Handy–Bessis bounds for the potential −0.25x⁶ − 1.2x² on −2 < x < 2

A particle is held in −2 < x < 2 by hard walls, where ψ = 0. It has H = p² + V, with V = −0.25x⁶ − 1.2x² and ħ = 2m = 1. Bound the lowest level, E₀.

Bounds, including derived ones, are rounded outwards (lower ones down, upper ones up). Widths and widening factors come from the printed numbers.

The lowest state has no node, so μₜ = ∫xᵗψ dx are the moments of a positive measure. For a test function h, (H − E)h = R with
  R = −h″ + (−0.25x⁶ − 1.2x² − E)h.
At E = E₀, ∫Rψ dx = −σh(−2) − σh(2), where σ = |ψ′| at x = 2. Taking h = xᵗ for even t gives
  −0.25μₜ₊₆ − 1.2μₜ₊₂ − Eμₜ − t(t − 1)μₜ₋₂ + 2σ·2ᵗ = 0
With μ₀ = 1, in terms of E, μ₂, μ₄ and μ₆,
  σ = 0.5E + 0.6μ₂ + 0.125μ₆
  μ₈ = −8 + 16E + 19.2μ₂ − 4Eμ₂ − 4.8μ₄ + 4μ₆
  μ₁₀ = 64E + 28.8μ₂ − 4Eμ₄ + 11.2μ₆
  μ₁₂ = 38.4 + 179.2E + 215.04μ₂ + 19.2Eμ₂ − 96.96μ₄ + 44.8μ₆ − 4Eμ₆
  μ₁₄ = 748.8E − 64E² + 1090.56μ₂ − 76.8Eμ₂ + 16E²μ₂ + 38.4Eμ₄ − 21.76μ₆ − 16Eμ₆

Their Hankel matrix must be positive, also when weighted by 4 − x². For instance,
  μ₄μ₈ − μ₆² = −8μ₄ + 16Eμ₄ + 19.2μ₂μ₄ − 4Eμ₂μ₄ − 4.8μ₄² + 4μ₄μ₆ − μ₆² ≥ 0
Where that fails, some h has R > 0 and is not negative at a wall, which the integral above forbids at E₀. At E = −1.7,
  h = −x⁶ + 12x² + 16.5
  h″ = −30x⁴ + 24
  R = 0.25x¹² − 1.8x⁸ − 5.825x⁶ + 15.6x⁴ + 0.6x² + 4.05
R is positive for −2 < x < 2, with minimum 2.7 at x ≈ ±1.57. As h > 0 too, the local energy E + R/h exceeds E, and E₀ > −1.7 (Barta).
At E = −1.1,
  h = x¹² − 2x¹⁰ − 22x⁸ − 12x⁶ − 142x⁴ + 1137x² + 2077
  h″ = 132x¹⁰ − 180x⁸ − 1232x⁶ − 360x⁴ − 1704x² + 2274
  R = −0.25x¹⁸ + 0.5x¹⁶ + 4.3x¹⁴ + 6.5x¹² − 72.3x¹⁰ − 114.05x⁸ + 869.95x⁶ − 1160.6x⁴ + 462.3x² + 10.7
R is positive for −2 < x < 2, with minimum 3.4 at x ≈ ±1.62. Also h > 0, so E₀ > −1.1.
At E = −0.4,
  h = −x⁸ + 7x⁶ − 24x² − 93
  h″ = −56x⁶ + 210x⁴ − 48
  R = 0.25x¹⁴ − 1.75x¹² + 1.2x¹⁰ − 2.8x⁸ + 82.05x⁶ − 181.2x⁴ + 102x² + 10.8
R is positive for −2 < x < 2, with minimum 6.8 at x ≈ ±1.12. Here h(2) = 3, and h changes sign at x ≈ ±1.99. Kept only where h < 0, so that hR < 0, the test function is a trial state of energy below E, so E₀ < −0.4.
At E = −1.06,
  h = −x¹² + 4.5x¹⁰ + 2.7x⁸ + 34x⁶ + 82x⁴ − 797.7x² − 1500
  h″ = −132x¹⁰ + 405x⁸ + 151.2x⁶ + 1020x⁴ + 984x² − 1595.4
  R = 0.25x¹⁸ − 1.125x¹⁶ + 0.525x¹⁴ − 14.96x¹² + 113.03x¹⁰ − 243.513x⁸ + 161.44x⁶ + 24.16x⁴ − 29.562x² + 5.4
R is positive for −2 < x < 2, with minimum 0.34 at x ≈ ±1.33. Here h(2) = 0.4, and h changes sign just inside the walls, so E₀ < −1.06.
The table has the best bounds found as more moments are used, each with an exactly checked h. Diagonalization guides the search for E. The interval's width is relative to the first excitation energy, E₁ − E₀ ≈ 0.491.

moments up to | largest parity block | E₀ | width | seconds
x⁶ | 2 | ≥ −20.94 | — | 0.08
x⁸ | 3 | ≥ −11.01 | — | 0.04
x¹⁰ | 3 | [−2.44, 0.61] | 6.2 | 0.06
x¹² | 4 | [−1.50, −0.09] | 2.9 | 0.06
x¹⁴ | 4 | [−1.43, −0.62] | 1.6 | 0.06
x¹⁶ | 5 | [−1.14, −1.00] | 0.29 | 0.05
x²⁰ | 6 | [−1.083, −1.065] | 0.037 | 0.06
x²⁴ | 7 | [−1.07238, −1.07224] | 2.9×10⁻⁴ | 0.07
x²⁸ | 8 | [−1.072338, −1.072312] | 5.3×10⁻⁵ | 0.1
x³² | 9 | [−1.07232690, −1.07232649] | 8.4×10⁻⁷ | 0.1

With moments up to x¹⁶: leaving out the matrix weighted by 4 − x² widens the interval to [−1.44, −1.00], by a factor of 3.1.

Let E* be the lowest level for odd states. With test functions x h, and now μₜ = ∫xᵗ x ψ dx and σ = x |ψ′| at x = 2,
  R = −h″ − 2x⁻¹h′ + (−0.25x⁶ − 1.2x² − E)h
  −0.25μₜ₊₆ − 1.2μₜ₊₂ − Eμₜ − t(t + 1)μₜ₋₂ + 2σ·2ᵗ = 0
  σ = 0.5E + 0.6μ₂ + 0.125μ₆
  μ₈ = −24 + 16E + 19.2μ₂ − 4Eμ₂ − 4.8μ₄ + 4μ₆
  μ₁₀ = 64E − 3.2μ₂ − 4Eμ₄ + 11.2μ₆
At E = −0.62,
  h = x¹⁰ − 6.4x⁸ + 6x⁶ − 39x⁴ + 56.7x² + 627.7
  h′ = 10x⁹ − 51.2x⁷ + 36x⁵ − 156x³ + 113.4x
  h″ = 90x⁸ − 358.4x⁶ + 180x⁴ − 468x² + 113.4
  R = −0.25x¹⁶ + 1.6x¹⁴ − 2.7x¹² + 18.05x¹⁰ − 135.343x⁸ + 354.395x⁶ − 344.22x⁴ + 61.914x² + 48.974
R is positive for −2 < x < 2, with minimum 0.53 at x ≈ ±1.62. Also h > 0, so E* > −0.62.
At E = −0.56,
  h = −x¹⁰ + 7x⁸ − 11.8x⁶ + 48x⁴ − 63x² − 528.75
  h′ = −10x⁹ + 56x⁷ − 70.8x⁵ + 192x³ − 126x
  h″ = −90x⁸ + 392x⁶ − 354x⁴ + 576x² − 126
  R = 0.25x¹⁶ − 1.75x¹⁴ + 4.15x¹² − 20.96x¹⁰ + 143.83x⁸ − 436.0205x⁶ + 598.08x⁴ − 360.78x² + 81.9
R is positive for −2 < x < 2, with minimum 0.29 at x ≈ ±1.46. Here h(2) = 0.05, and h changes sign just inside the walls, so E* < −0.56.
Moments up to x³² put E* in [−0.58156855, −0.58156821], and E* − E₀ in [0.49075794, 0.49075869].